Bosons with attraction between neighbours on the chain of linked triangles at filling 1/2

Each site of the infinite chain of linked triangles (each triangle has a base AA and a tip B, and a link joins each base to the next) holds any number of bosons, n = b†b. An A site (2/3 of all) has 1 tip bond, 1 base bond and 1 link bond, and a B site has 2 tip bonds.
H = −Σ_tip K_ij − Σ_base K_ij − ½ Σ_link K_ij − ¼ Σ_tip n_i n_j − ¼ Σ_base n_i n_j − (1/8) Σ_link n_i n_j + Σ u_i, with K_ij = b_i†b_j + h.c. and u = 2n(n − 1).
Bound e, the lowest energy per site at mean density ⟨n⟩ = 1/2.

Bounds and percentage ranges are rounded outwards (lower ends down, upper ends up). Gaps and other percentages come from the printed numbers.

Anderson's bound writes H as a sum of overlapping cluster Hamiltonians h, each at least its lowest level. A chemical potential handles the density: replacing u by v = u + 1.4n shifts e by 0.7. Each h conserves N = Σ n, so small N can be diagonalized (levels at or near the minimum are rounded down, to certified floors). For the tail of large N, h is bounded by a sum of one-site floors, since ±K_ij ≤ n_i + n_j, and 2n_i n_j ≤ n_i² + n_j².
A tip bond, from A to B, has h = −K₁₂ − ¼n₁n₂ + 0.4v₁ + ½v₂. On |0, 2⟩, |1, 1⟩, |2, 0⟩ it is [3.4, −√2, 0; −√2, 1.01, −√2; 0, −√2, 2.72]. For N = 0…2 the lowest levels are 0, −0.3725, −0.222. For whole n the floor is 0.675n² − 1.24n ≥ n − 1.78 on A and 0.875n² − 1.3n ≥ n − 1.425 on B, so h ≥ N − 3.205, which is at least −0.205 from N = 3 on.
A base bond has h = −K₁₂ − ¼n₁n₂ + 0.4(v₁ + v₂). On |1, 1⟩, |2, 0⟩ (symmetrized) it is [0.87, −2; −2, 2.72]. For N = 0…2 the lowest levels are 0, −0.4401, −0.409. For whole n the floor is 0.675n² − 1.24n ≥ 0.7n − 1.265 on each end, so h ≥ 0.7N − 2.53, which is at least −0.43 from N = 3 on.
A link bond has 1/2 times the h of a base bond.
So e ≥ −0.7 + 2/3 × (−0.3725) + 1/3 × (−0.4401) + 1/3 × (−0.2201) ≥ −1.169.

For the star of bonds around an A site, let h be 0.57u + 0.69n at the centre, plus 0.245u + 0.26n − 0.49K for its tip neighbour, plus 0.19u + 0.28n − 0.5K − 0.125n n_centre for its base neighbour, plus 0.08u + 0.1n − 0.25K − 0.0625n n_centre for its link neighbour. For N = 0…7 the lowest levels are 0, −0.309, −0.4327, −0.431, −0.282, 0.019, 0.484, 1.103. For whole n the floor is 1.04625n² − 1.69n ≥ 0.45n − 1.09375 on the centre, 0.49n² − 0.72n ≥ 0.45n − 0.68 on one tip, 0.3175n² − 0.6n ≥ 0.45n − 0.83 on one tip and 0.12875n² − 0.31n ≥ 0.45n − 1.12125 on one tip, so h ≥ 0.45N − 3.725, which is at least −0.125 from N = 8 on.
For the star of bonds around a B site, let h be 0.51u + 0.94n at the centre, plus the mean of 0.32u + 0.78n − 1.02K − 0.5n n_centre over its 2 tip neighbours. For N = 0…5 the lowest levels are 0, −0.1069, −0.1063, 0.041, 0.396, 0.942. For whole n the floor is 0.77n² − 1.1n ≥ 0.6n − 0.93 on the centre and 0.195n² − 0.44n ≥ 0.6n − 1.365 on each of 2 tips, so h ≥ 0.6N − 3.66, which is at least −0.06 from N = 6 on.
The stars add up to H with u replaced by u + 1.46n, so e ≥ −0.73 + 2/3 × (−0.4327) + 1/3 × (−0.1069) ≥ −1.055.

Trial states bound e from above. The best Gutzwiller product of one-site states that was found has probabilities P(0), P(1), … ≈ 0.521, 0.431, 0.046, 0.002, <0.001, … with |⟨b⟩| = 0.69 on A, and 0.587, 0.383, 0.029, 0.001, <0.001, … with |⟨b⟩| = 0.63 on B. From its unrounded amplitudes, on-site energy 0.177, neighbours' interaction −0.074 and hopping −1.053 give e ≤ −0.950. Products of clusters of 2 sites, holding 1/2 of the tip bonds and 1/2 of the link bonds, give −0.958. Matrix-product states of bond dimension 2, 4, 8 and 12 give −1.002, −1.009, −1.009 and −1.010.

In the table, a cluster's bonds first have equal weights within a class, each with its share of its ends. Then each u, n, K_ij and n_i n_j gets its own weight. The chemical potential is optimized for every entry. Sectors up to the listed N (lower for a row's smaller clusters) are certified one by one, on symmetric states, which hold the lowest level by Perron–Frobenius. A double star is a bond and every bond that touches it. A star's rim is the bonds among its tips. 'With all neighbours' adds every adjacent site, and all bonds among them. A ball of radius 2 has the sites within two steps of one, and their bonds. An asterisk means that the tail's floor is reached, so a higher N could do better. Gaps from the reweighted bounds to −1.010 are relative to T = 1.08, the size of the hopping energy in the matrix-product state.
clusters | sites | N ≤ | states in the largest sector | e ≥ (equal) | e ≥ (reweighted) | gap | seconds
bonds | 2, 2, 2 | 24 | 25 | −1.169 | −1.167 | 15% | 0.2
triangles + link bonds | 3, 2 | 10 | 36 | −1.074 | −1.066* | 5.2% | 0.3
stars | 4, 3 | 8 | 165 | −1.058 | −1.054 | 4.1% | 0.4
stars with their rims | 4, 3 | 8 | 165 | −1.057 | −1.052 | 3.9% | 0.4
triangles with all neighbours | 5 | 11 | 693 | −1.034 | −1.034 | 2.2% | 0.4
double stars | 4, 5, 6 | 18 | 16852 | −1.040 | −1.033* | 2.1% | 5
bonds with all neighbours | 4, 5, 6 | 18 | 16852 | −1.041 | −1.032 | 2.0% | 5
balls of radius 2 | 7, 5 | 12 | 18564 | −1.031 | −1.023* | 1.2% | 13

For the balls of radius 2, leaving the weights of n, of u or of the bonds unoptimized gives −1.027, −1.027 or −1.030. With all weights free, also making equivalent sites agree on every P(n) up to n = 4 adds nothing visible. Thus −1.023 ≤ e ≤ −1.010, and the Gutzwiller bound is too high by 5.5% to 6.8% of T.

With the hopping scaled by s, using reweighted triangles with all neighbours:
s | e ≥ | Gutzwiller e ≤ | its largest |⟨b⟩|
1/4 | −0.262 | −0.241 | 0.58
1/2 | −0.504 | −0.452 | 0.64
3/4 | −0.764 | −0.692 | 0.67
5/4 | −1.310 | −1.217 | 0.70
3/2 | −1.590 | −1.491 | 0.71
2 | −2.158 | −2.050 | 0.72
As e is concave in s, the true hopping energy at s = 1 is at least (−2.158 + 1.01)/1 = −1.148 and at most (−1.01 + 0.504)/0.5 = −1.012.